Hydrogen in a spherical cavity with a harmonic potential and a Neumann wall: local-energy bounds

In atomic units, H = −½∇² − 1/r + 2r² acts in the 3D continuum region r < 1.5, with ∂ψ/∂r = 0 at r = 1.5. Bound E, the lowest level with ℓ = 1, from both sides. Levels are counted within that sector.

Bounds are rounded outwards (lower ones down, upper ones up). Gaps come from the printed numbers.

Put r = 1.5x and write the radial function as r f(x). On 0 < x < 1,
  Hf = [−4x f″ − 16f′ − (12 − 81x³)f]/(18x).
The boundary condition is f′(1) = −f(1). If f > 0 inside, E lies between the extremes of the local energy e = Hf/f (Barta). For e to stay finite, f needs f′(0) = −(3/4)f(0) (the cusp).

For f = a₀ + a₁x + a₂x² that means 3a₀ + 4a₁ = 0 and a₀ + 2a₁ + 3a₂ = 0, so f = 12 − 9x + 2x². Then e = (28 − 24x + 972x² − 729x³ + 162x⁴)/(216 − 162x + 36x²), which is least near x = 0.002 and greatest at x = 1, so 0.12 ≤ E ≤ 409/90.

Degree 3 allows:
  f = 4 − 3x − 2x² + 2x³,
  f′ = −3 − 4x + 6x²,
  f″ = −4 + 12x,
  18x·Hf = 116x − 120x² + 300x³ − 243x⁴ − 162x⁵ + 162x⁶,
  e = (116 − 120x + 300x² − 243x³ − 162x⁴ + 162x⁵)/(72 − 54x − 36x² + 36x³).
Expand both polynomials in x^j(1 − x)^(5 − j):
j | numerator | denominator | ratio
0 | 116 | 72 | 1.61
1 | 460 | 306 | 1.50
2 | 980 | 468 | 2.09
3 | 1097 | 324 | 3.39
4 | 352 | 108 | 3.26
5 | 53 | 18 | 2.94
The denominators are positive, so f has no other zero and e is a weighted mean of the ratios. Rows 1 and 3 prove 1.50 ≤ E ≤ 3.39. Subdivision sharpens that to 1.59 ≤ E ≤ 3.11, with e least near x = 0.05.

Degree 8 does better:
  f = 52 − 39x − 54x² + 34x³ + 69x⁴ − 58x⁵ − 14x⁶ + 27x⁷ − 7x⁸,
  f′ = −39 − 108x + 102x² + 276x³ − 290x⁴ − 84x⁵ + 189x⁶ − 56x⁷,
  f″ = −108 + 204x + 828x² − 1160x³ − 420x⁴ + 1134x⁵ − 392x⁶,
  18x·Hf = 2628x − 1800x² − 3924x³ + 5293x⁴ − 654x⁵ − 4638x⁶ + 7729x⁷ − 4614x⁸ − 1134x⁹ + 2187x¹⁰ − 567x¹¹,
  e = (2628 − 1800x − 3924x² + 5293x³ − 654x⁴ − 4638x⁵ + 7729x⁶ − 4614x⁷ − 1134x⁸ + 2187x⁹ − 567x¹⁰)/(936 − 702x − 972x² + 612x³ + 1242x⁴ − 1044x⁵ − 252x⁶ + 486x⁷ − 126x⁸).
Expand both polynomials in x^j(1 − x)^(10 − j):
j | numerator | denominator | ratio
0 | 2628 | 936 | 2.8077
1 | 24480 | 8658 | 2.8274
2 | 98136 | 34830 | 2.8176
3 | 224461 | 79884 | 2.8098
4 | 327205 | 115902 | 2.8231
5 | 318303 | 112248 | 2.8357
6 | 210384 | 74646 | 2.8184
7 | 96513 | 34218 | 2.8205
8 | 29949 | 10494 | 2.8539
9 | 5618 | 1980 | 2.8374
10 | 506 | 180 | 2.8111
Rows 0 and 8, rounded outwards, prove 2.8076 ≤ E ≤ 2.8540. Subdivision sharpens that to 2.8076 ≤ E ≤ 2.8340, with e least at x = 0.

The next level in the sector is Δ ≈ 5.31 higher. Polynomials fitted to flatten e about a numerical solution's energy, checked exactly, give:
degree | lower | upper | gap/Δ | seconds
4 | 2.65 | 3.03 | 0.072 | 0.007
6 | 2.8225 | 2.8311 | 0.0016 | 0.01
8 | 2.8263 | 2.8279 | 3.0e-4 | 0.02
10 | 2.827034 | 2.827080 | 8.7e-6 | 0.02
13 | 2.82705767 | 2.82705778 | 2.1e-8 | 0.03

At E ≈ 2.827 the eigenfunction's series begins 1 − 0.75x − 1.05x² + 0.705x³ + 1.12x⁴ − 0.688x⁵, and f/52 begins 1 − 0.75x − 1.04x² + 0.654x³ + 1.33x⁴ − 1.12x⁵. The printed f of degree 8 has ⟨r⟩ ≈ 1.090, against 1.090 for the eigenfunction (both uncertified). Its bounds are 0.0050 Δ apart, while its mean energy is only 2.9e-7 Δ above E (from unrounded values).

Local-energy bounds on the same level with ∂ψ/∂r = −σψ at r = 1.5:
σ | lower | upper
0 | 2.8270 | 2.8271
0.7 | 3.2830 | 3.2831
7 | 4.3501 | 4.3502
∞ (ψ = 0) | 4.7634 | 4.7635